Contact forces on a line: energy bounds for AAAABB with masses 1 : 1

Particles on a continuous line, at zero total momentum, have H = Σpᵢ²/2mᵢ − Σgᵢⱼ δ(xᵢ − xⱼ), with ħ = 1, masses m_A = 1 and m_B = 1, and couplings g_AA = −1, g_AB = 3 and g_BB = 0. Like particles are bosons. Bound the bottom E of the spectrum of AAAABB, and test its stability.

Bounds given as decimals are rounded outwards (lower ones down, upper ones up), and decimal values of ε down. Percentages come from the printed numbers.

Pairs. If the kinetic energy is shared out as Σaᵢⱼpᵢⱼ², with pᵢⱼ conjugate to xᵢ − xⱼ, each attractive pair contributes at least −g²/4a. With μ the reduced mass, the naive a = 1/(10μ) drops the pairs' overall motion, and Hall and Post's a = (mᵢ + mⱼ)/(2μΣm) does not. Their optimized version also mixes spectators' momenta into each pᵢⱼ (particles are numbered alphabetically). Percentages are gaps to the best upper bound, relative to its size.
The attractive pairs AB get a = 1/5 and E ≥ 8 × (−45/4) = −90 (405%), or a = 1/3 and E ≥ 8 × (−27/4) = −54 (203%). With p₁₅ = (p₁ − p₅)/2 − (13/86)(p₂ + p₃ + p₄) − (7/172)p₆, the shares can be a = 0.5895, rounded down, and E ≥ −30.54 (71%).

Orderings. Cut space into the orderings of the particles, and split each contact's g into shares y and y′ for the two orderings that meet there. In one ordering, give the particles numbers u that step up by y from left to right. Completing the squares |∂ᵢΨ + 2mᵢuᵢΨ|², with Σmu shifted to 0, absorbs those shares and leaves the energy ε = −2[Σmu² − (Σmu)²/Σm], so E ≥ min ε. One choice is y = g/2. Another is Barta's, 2mᵢuᵢ = −∂ᵢ ln ψ for ψ = exp(−Σκᵢⱼ|xᵢ − xⱼ|) with κ = μg, and then ε is ψ's local energy. Mirror images are counted together.
Here κ = −1/2 (AA), 3/2 (AB) and 0 (BB).
ordering | ε for y = g/2 | 2mu from ψ | its ε
AAAABB | −4 | −3/2, −5/2, −7/2, −9/2, 6, 6 | −113/2
AAABAB | −115/4 | −3/2, −5/2, −7/2, 3, −3/2, 6 | −34
AAABBA | −43/4 | −3/2, −5/2, −7/2, 3, 3, 3/2 | −41/2
AABAAB | −281/12 | −3/2, −5/2, 0, −1/2, −3/2, 6 | −47/2
AABABA | −665/12 | −3/2, −5/2, 0, −1/2, 3, 3/2 | −10
AABBAA | −13 | −3/2, −5/2, 0, 0, 5/2, 3/2 | −17/2
ABAAAB | −185/12 | −3/2, −3, 1/2, −1/2, −3/2, 6 | −25
ABAABA | −147/4 | −3/2, −3, 1/2, −1/2, 3, 3/2 | −23/2
BAAAAB | −19/4 | −6, 3/2, 1/2, −1/2, −3/2, 6 | −77/2
Halving is limited by AABABA, where u = (0, −1/2, 1, 5/2, 4, 11/2) and E ≥ −2[215/4 − (25/2)²/6] = −665/12 (211%). Barta's choice is limited by AAAABB, and gives E ≥ −113/2 (217%).

Best shares. Maximizing min ε, with y + y′ ≥ g at each contact, is a convex problem, whose solution is rounded here. The last column compares its multipliers with the orderings' probabilities in the best one-term trial state, each rounded so that they add up to 1.
ordering | y | ε | probability
AAAABB | −0.5, −0.5, −0.5, 3.26, 0 | −19.31 | 0.094 / 0.041
AAABAB | −0.5, −0.5, 2.09, −0.26, 2.06 | −19.31 | 0.120 / 0.079
AAABBA | −0.5, −0.5, 2.58, 0, 0.94 | −19.37 | 0.155 / 0.161
AABAAB | −0.5, 1.09, 0.91, −0.5, 2.45 | −19.35 | 0.130 / 0.114
AABABA | −0.5, 1.38, 0.42, 1.22, 0.55 | −19.37 | 0.170 / 0.233
AABBAA | −0.5, 1.78, 0, 1.78, −0.5 | −19.23 | 0.088 / 0.119
ABAAAB | 0.2, 1.91, −0.5, −0.5, 2.67 | −19.34 | 0.119 / 0.112
ABAABA | 0.33, 1.62, −0.5, 1.62, 0.33 | −19.32 | 0.081 / 0.114
BAAAAB | 2.8, −0.5, −0.5, −0.5, 2.8 | −19.31 | 0.043 / 0.027
So E ≥ −19.37, and with six decimals in y, E ≥ −19.33 (8.4%, 0.09 s).

Upper bounds. The state exp(−Σ c × gap between neighbours) is continuous if each rate c depends only on the two groups that the gap separates, and an ordering then has weight Π1/c, as does its mirror image.
Barta's ψ has c = 3/2 (A|AAABB), 6 (B|AAAAB), 4 (AA|AABB), 9/2 (AB|AAAB), 12 (BB|AAAA), 15/2 (AAA|ABB) and 4 (AAB|AAB), and the weighted mean of its ε gives E ≤ −15.72. Rates (2.5, 5.1, 5, 5.1, 9.8, 7.5, 5.2) give −17.58, and a sum of six such terms gives −17.83 (6.6 s).

Result. The same method bounds the fragments, whose energies are the break-up thresholds. For the whole cluster, −19.33 ≤ E ≤ −17.83. The thresholds obey E(AAABB) ≥ −15.00, E(AABB) + E(AA) ≥ −10.09, E(AAB) + E(AAB) ≥ −8.43 and E(AAAB) + E(AB) ≥ −8.11, and the rest are no lower than the last, so AAAABB is stable by at least 2.8.